An electron and a repulsive charge in a spherical cavity: hypervirial bounds

In effective atomic units, H = −½∇² + 1/r acts in the 3D continuum region r < 5, with ψ = 0 at r = 5. Use moments of the density to locate E, the lowest level with ℓ = 1, and its force on the wall at r = R = 5, meaning −∂E/∂R at fixed potential. Levels are counted within that sector.

Bounds, including intermediate ones, are rounded outwards (lower ones down, upper ones up), and the e at which the search starts is rounded down. Gaps come from the printed numbers.

With r = 5x and e = 50E, u = r × (radial function) obeys −u″ + Qu = eu, where Q = 2/x² + 10/x. Let ∫u² dx = 1 and w = u′(1)². For g(0) = 0, the commutator with g∂ + ∂g gives ⟨Dg⟩ = g(1)w, where Dg = ½g‴ + 2(e − Q)g′ − Q′g. So
  g = x: w = 2e − 10⟨1/x⟩
  g = x²: w = 4e⟨x⟩ − 4⟨1/x⟩ − 30
  g = x³: w = 6e⟨x²⟩ − 5 − 50⟨x⟩
  g = x⁴: w = 8e⟨x³⟩ − 70⟨x²⟩
  g = x⁵: w = 10e⟨x⁴⟩ + 14⟨x²⟩ − 90⟨x³⟩
  g = x⁶: w = 12e⟨x⁵⟩ + 40⟨x³⟩ − 110⟨x⁴⟩
  g = x⁷: w = 14e⟨x⁶⟩ + 81⟨x⁴⟩ − 130⟨x⁵⟩
  g = x⁸: w = 16e⟨x⁷⟩ + 140⟨x⁵⟩ − 150⟨x⁶⟩
If Dg > 0 inside and g(1) ≤ 0, the two sides have opposite signs, so no level has that e. Dg is linear in e, so checking two energies excludes all between. The windows below are placed knowing the levels, from local-energy bounds.

Since 1/r ≥ 0.2, and the lowest level without it is at least 0.4038, E ≥ 0.6038. The search therefore starts at e = 30.

g = 3x − 22x² + 82x³ − 147x⁴ + 119x⁵ − 35x⁶ has g(1) = 0 and
  x·Dg = e(6x − 88x² + 492x³ − 1176x⁴ + 1190x⁵ − 420x⁶) + 58 + 250x − 4100x² + 11956x³ − 12110x⁴ + 3850x⁵.
At e = 30 that is 58 + 430x − 6740x² + 26716x³ − 47390x⁴ + 39550x⁵ − 12600x⁶, which stays above 1.3 on 0 < x < 1, coming closest near x = 0.38.
At e = 33 that is 58 + 448x − 7004x² + 28192x³ − 50918x⁴ + 43120x⁵ − 13860x⁶, which stays above 0.53 on 0 < x < 1, coming closest near x = 0.68.
This excludes 30 ≤ e ≤ 33.

g = 4x − 10x² − 60x³ + 507x⁴ − 1435x⁵ + 1894x⁶ − 1184x⁷ + 284x⁸ has g(1) = 0 and
  x·Dg = e(8x − 40x² − 360x³ + 4056x⁴ − 14350x⁵ + 22728x⁶ − 16576x⁷ + 4544x⁸) + 600x + 3000x² − 55580x³ + 204910x⁴ − 304244x⁵ + 193680x⁶ − 42600x⁷.
At e = 33 that is 864x + 1680x² − 67460x³ + 338758x⁴ − 777794x⁵ + 943704x⁶ − 589608x⁷ + 149952x⁸, which stays above 4x on 0 < x < 1, coming closest near x = 0.88.
At e = 36 that is 888x + 1560x² − 68540x³ + 350926x⁴ − 820844x⁵ + 1011888x⁶ − 639336x⁷ + 163584x⁸, which stays above 0.47x on 0 < x < 1, coming closest near x = 0.67.
This excludes 33 ≤ e ≤ 36.

g = 6x − 93x² + 637x³ − 2420x⁴ + 5078x⁵ − 5786x⁶ + 3350x⁷ − 772x⁸ has g(1) = 0 and
  x·Dg = e(12x − 372x² + 3822x³ − 19360x⁴ + 50780x⁵ − 69432x⁶ + 46900x⁷ − 12352x⁸) + 312 − 395x − 31850x² + 240492x³ − 688460x⁴ + 907810x⁵ − 543580x⁶ + 115800x⁷.
At e = 45 that is 312 + 145x − 48590x² + 412482x³ − 1559660x⁴ + 3192910x⁵ − 3668020x⁶ + 2226300x⁷ − 555840x⁸, which stays above 1.8 on 0 < x < 1, coming closest near x = 0.57.
At e = 60 that is 312 + 325x − 54170x² + 469812x³ − 1850060x⁴ + 3954610x⁵ − 4709500x⁶ + 2929800x⁷ − 741120x⁸, which stays above 0.77 on 0 < x < 1, coming closest near x = 0.39.
This excludes 45 ≤ e ≤ 60.

Local-energy bounds show that the lowest level is the only one between e = 36 and 45, with the next Δ ≈ 44.6 higher. For each degree of g, linear programs extend chains of excluded windows inwards from those two values until the steps become small, each aimed part of the way to the known level and checked exactly. On what is left, any g with g(1) = 1 puts w between the extremes of Dg.
degree | new windows | e ≥ | e ≤ | gap/Δ | w ≥ | w ≤ | seconds
4 | 0 | 36.0 | 45.0 | 0.20 | 48 | 73 | 0.06
6 | 0 | 36.0 | 45.0 | 0.20 | 55 | 72 | 0.08
8 | 8 | 36.7 | 38.8 | 0.047 | 56.7 | 60.5 | 0.2
10 | 14 | 37.76 | 38.01 | 0.0056 | 58.58 | 58.99 | 0.4
12 | 14 | 37.839 | 37.865 | 5.8e-4 | 58.705 | 58.758 | 0.5
14 | 14 | 37.8556 | 37.8574 | 4.0e-5 | 58.7404 | 58.7436 | 0.7
The best of these give 0.757112 ≤ E ≤ 0.757148, and the force w/(2R³) = w/250 lies between 0.234961 and 0.234975.

The eigenfunction has e ≈ 37.856, ⟨1/x⟩ ≈ 1.6971, ⟨x⟩ ≈ 0.63087 and ⟨x²⟩ ≈ 0.41951 (uncertified), so the first relation reads w ≈ 75.712 − 16.971 ≈ 58.7.